Bound states of a network with seven attractive vertices and four leads

The wires are AB, CE, EH, FG, GJ, JK of length 1; AC, BD, DK, EF, FI, HI of length 2. Half-infinite leads start at C (three of them) and K. A continuous ψ has the energy ∫ψ′² + Σαψ(vertex)², with α = −1 at A, B, D, G, I, J and K; α = 0 at C and E; α = 2 at F and H. Count the levels λ = −κ² below the continuum, and bound them.

Bounds on λ and κ are rounded outwards (lower ones down, upper ones up), and for the supersolution κ coth κℓ is rounded down and κ/sinh κℓ up. Percentages and factors come from the printed bounds, and are rounded up.

For given vertex values, named after the vertices, the least energy is approached with ψ linear on the wires and nearly constant on the leads:

A²/2 + B²/2 + 3C²/2 + 5E²/2 + 4F² + G² + 7H²/2 + J² + K²/2 − 2AB − AC − BD − 2CE − DK − EF − 2EH − 2FG − FI − 2GJ − HI − 2JK
= (1/2)(A − 2B − C)² − (3/2)(B + 2C/3 + D/3)² + (5/3)(C + D/5 − 3E/5)² + (1/10)(D + 2E − 5K)² + (G − F − J)² + (7/2)(H − 2E/7 − I/7)² − (1/14)(I + 2E + 7F)² + (3/2)(E + F/3 + 2K/3)² + (19/3)(F − 3J/19 − K/19)² − (3/19)(J + 20K/3)² + (13/3)K².

With three negative squares, there are exactly three negative levels.

Cutting every wire at its midpoint lowers all levels, and forcing ψ = 0 at a vertex's neighbours raises the lowest. Either way, each attractive vertex is left at the centre of a star, whose κ solves one equation.

vertex | cut star | pinned star
A, B | κ[tanh(κ/2) + tanh(κ)] = 1, κ ≤ 0.888 | unbound: Σ1/ℓ = 3/2 ≥ 1
D, I | κ[2 tanh(κ)] = 1, κ ≤ 0.772 | unbound: Σ1/ℓ = 1 ≥ 1
G, J | κ[2 tanh(κ/2)] = 1, κ ≤ 1.044 | unbound: Σ1/ℓ = 2 ≥ 1
K | κ[1 + tanh(κ/2) + tanh(κ)] = 1, κ ≤ 0.562 | unbound: Σ1/ℓ = 3/2 ≥ 1

So λ₁ ≥ −1.09. No pinned star binds, though the network does.

For given vertex values, the least energy plus κ²∫ψ² is a quadratic form. Its matrix Q has the diagonal α + κ×(leads) + Σκ coth κℓ and the off-diagonals −κ/sinh κℓ. At κ = 0.78, (κ coth κℓ, κ/sinh κℓ) is (1.195, 0.906) for ℓ = 1; (0.852, 0.343) for ℓ = 2. Rounded down and applied to (51, 57, 5, 39, 3, 5, 23, 1, 3, 30, 23), Q gives

A: 1.047×51 − 0.906×57 − 0.343×5 = 0.04
B: 1.047×57 − 0.906×51 − 0.343×39 = 0.096
C: 4.387×5 − 0.343×51 − 0.906×3 = 1.724
D: 0.704×39 − 0.343×(57 + 23) = 0.016
E: 3.242×3 − 0.906×(5 + 1) − 0.343×5 = 2.575
F: 4.899×5 − 0.343×(3 + 3) − 0.906×23 = 1.599
G: 1.390×23 − 0.906×(5 + 30) = 0.26
H: 4.047×1 − 0.906×3 − 0.343×3 = 0.3
I: 0.704×3 − 0.343×(5 + 1) = 0.054
J: 1.390×30 − 0.906×(23 + 23) = 0.024
K: 1.827×23 − 0.343×39 − 0.906×30 = 1.464

Such a positive vector with no negative row (a supersolution) makes Q positive semidefinite, so λ₁ ≥ −0.6084. In general Q has one negative pivot for each level below −κ². Take the pivots from A to K.

At κ = 0.776 they are 1.04, 0.254, 3.90, 0.189, 2.98, 4.85, 1.22, 3.76, 0.637, 0.707, 0.0098, and at 0.775 the negative one is K's −0.029, so −0.6022 ≤ λ₁ ≤ −0.6006.
At κ = 0.687 they are 0.934, 0.016, −4.50, 7.82, 2.89, 4.67, 1.12, 3.63, 0.487, 0.533, 0.0028, and at 0.686 the negative ones are C's −6.2 and K's −0.0085, so −0.4720 ≤ λ₂ ≤ −0.4705.
At κ = 0.335 they are 0.610, −0.970, 2.84, 0.323, 2.26, 4.09, 0.839, 3.17, 0.00080, −24.3, 0.051, and at 0.334 the negative ones are B's −0.97, I's −0.00024 and K's −0.0073, so −0.11223 ≤ λ₃ ≤ −0.11155.

Against those upper bounds, κ² of the deepest cut stars overstates the binding energies by at most 82%, a factor of 2.4 and a factor of 7.1, and the supersolution, with κ set just above the numerical ground state's, overstates the first by at most 1.3%.

With R the inverse of the zero-energy form's matrix, changing one α by −1/Rᵥᵥ makes that form singular, and a level passes through zero.

vertex | α | Rᵥᵥ | the count becomes
A | −1 | 81/13 | 4 for α < −94/81 ≈ −1.16
B | −1 | 3/13 | 4 for α < −16/3
C | 0 | 27/13 | 4 for α < −13/27 ≈ −0.481
D | −1 | 261/13 | 4 for α < −274/261 ≈ −1.05
E | 0 | 9/13 | 4 for α < −13/9 ≈ −1.44
F | 2 | 3/13 | 4 for α < −7/3
G | −1 | 81/13 | 4 for α < −94/81 ≈ −1.16
H | 2 | 3/13 | 4 for α < −7/3
I | −1 | 29/13 | 4 for α < −42/29 ≈ −1.45
J | −1 | 51/13 | 4 for α < −64/51 ≈ −1.25
K | −1 | 3/13 | 4 for α < −16/3